Four strictly correlated electrons in a dot of 13 squares

In the continuous plane, the density ρ is constant on unit squares, listed with their lowest corners: A (0,0) 0.2, B (1,0) 0.3, C (2,0) 0.45, D (1,1) 0.2, E (2,1) 0.35, F (3,1) 0.55, G (4,1) 0.85, H (1,2) 0.15, J (2,2) 0.25, K (1,3) 0.1, L (2,3) 0.2, M (3,3) 0.3, P (1,4) 0.1. Pairs at distance d repel with w = 1/d. V is the least mean repulsion of any plan, a joint distribution of the 4 positions with density ρ.

Bounds on V are rounded outwards (lower ones down, upper ones up). Gaps come from the printed numbers.

With ∫rρ = (11.3, 6.95) and ∫r²ρ ≈ 54.567, the mean d² of a pair is at most (2/3)(54.567 − 175.993/4) ≈ 7.046, which would need a fixed centre of mass. As w is falling and convex in d², V ≥ 2.260.

A plan on cell centres becomes a continuous one, with the same distances, when all particles slide together across their cells. This one gives V ≤ 2.876:
probability | cells | d² | repulsion, rounded
0.05 | AEGL | 5, 17, 13, 4, 4, 8 | 0.447 + 0.243 + 0.277 + 0.500 + 0.500 + 0.354 = 2.321
0.15 | AEGM | 5, 17, 18, 4, 5, 5 | 0.447 + 0.243 + 0.236 + 0.500 + 0.447 + 0.447 = 2.320
0.15 | BEGL | 2, 10, 10, 4, 4, 8 | 0.707 + 0.316 + 0.316 + 0.500 + 0.500 + 0.354 = 2.693
0.15 | BFGJ | 5, 10, 5, 1, 2, 5 | 0.447 + 0.316 + 0.447 + 1.000 + 0.707 + 0.447 = 3.364
0.15 | CDFM | 2, 2, 10, 4, 8, 4 | 0.707 + 0.707 + 0.316 + 0.500 + 0.354 + 0.500 = 3.084
0.15 | CFGH | 2, 5, 5, 1, 5, 10 | 0.707 + 0.447 + 0.447 + 1.000 + 0.447 + 0.316 = 3.364
0.05 | CFGK | 2, 5, 10, 1, 8, 13 | 0.707 + 0.447 + 0.316 + 1.000 + 0.354 + 0.277 = 3.101
0.1 | CGJP | 5, 4, 17, 5, 18, 5 | 0.447 + 0.500 + 0.243 + 0.447 + 0.236 + 0.447 = 2.320
0.05 | DFGK | 4, 9, 4, 1, 8, 13 | 0.500 + 0.333 + 0.500 + 1.000 + 0.354 + 0.277 = 2.964

For a lower bound, take any plan and round each coordinate up or down at random, independently and without bias, to a mesh of spacing h. That adds a variance of h²/6 on average, so if w″ ≤ κ the repulsion rises by at most κh²/6 for each pair and axis, or 2κh² in all. Lowering 1/d to (3c² − d²)/(2c³) for d < c makes κ = 2/c³. Whatever the plan, each cell's weight goes equally to its corners, giving node occupations m. So for any potential u on the nodes, the rounded plan costs at least the mesh bound, Σmu + min(repulsion − Σu), minimized over all their configurations. For h = 1 and c = 2.4, with an optimal u rounded:
y = 0, x = 0, 1, 2, 3: m = 0.05, 0.125, 0.1875, 0.1125; u = 0.098, 0.295, 0.487, 0.554
y = 1, x = 0, 1, 2, 3, 4, 5: m = 0.05, 0.175, 0.325, 0.3375, 0.35, 0.2125; u = 0.183, 0.479, 0.72, 0.81, 0.681, 0.403
y = 2, x = 1, 2, 3, 4, 5: m = 0.0875, 0.2375, 0.2875, 0.35, 0.2125; u = 0.478, 0.753, 0.861, 0.72, 0.445
y = 3, x = 1, 2, 3, 4: m = 0.0625, 0.175, 0.1875, 0.075; u = 0.326, 0.572, 0.663, 0.573
y = 4, x = 1, 2, 3, 4: m = 0.05, 0.1, 0.125, 0.075; u = 0.164, 0.273, 0.331, 0.279
y = 5, x = 1, 2: m = 0.025, 0.025; u = 0, 0.064
Rounded down, Σmu is 2.3216 and the minimum is 0.0260, with particles at (0, 0), (3, 2), (3, 2) and (3, 2).

Finer meshes, with upper bounds from sliding plans across cells of side h (the best of which stands for V in gap/V), give
h | nodes | c | mesh bound | 2κh², rounded up | V ≥ | V ≤ | gap/V | time
1 | 25 | 2.4 | 2.347 | 0.290 | 2.057 | 2.876 | 31% | 0.07 s
1/2 | 75 | 2 | 2.515 | 0.125 | 2.390 | 2.678 | 11% | 1 s
1/3 | 151 | 1.8 | 2.573 | 0.077 | 2.496 | 2.648 | 5.7% | 12 s

Averages over the finest plan (uncertified):
one electron in | the others' centre | nearest neighbour
A, around (0.5, 0.5) | (3.3, 1.9) | 2.2
B, around (1.5, 0.5) | (3.4, 2.1) | 1.9
C, around (2.5, 0.5) | (2.9, 2.2) | 1.7
D, around (1.5, 1.5) | (3.4, 2.0) | 1.8
E, around (2.5, 1.5) | (2.9, 1.8) | 1.7
F, around (3.5, 1.5) | (2.7, 1.8) | 1.6
G, around (4.5, 1.5) | (2.3, 1.8) | 1.6
H, around (1.5, 2.5) | (3.4, 1.4) | 2.0
J, around (2.5, 2.5) | (2.8, 1.3) | 1.8
K, around (1.5, 3.5) | (3.4, 1.3) | 2.4
L, around (2.5, 3.5) | (3.0, 1.3) | 2.2
M, around (3.5, 3.5) | (2.6, 1.2) | 2.1
P, around (1.5, 4.5) | (3.1, 1.3) | 2.8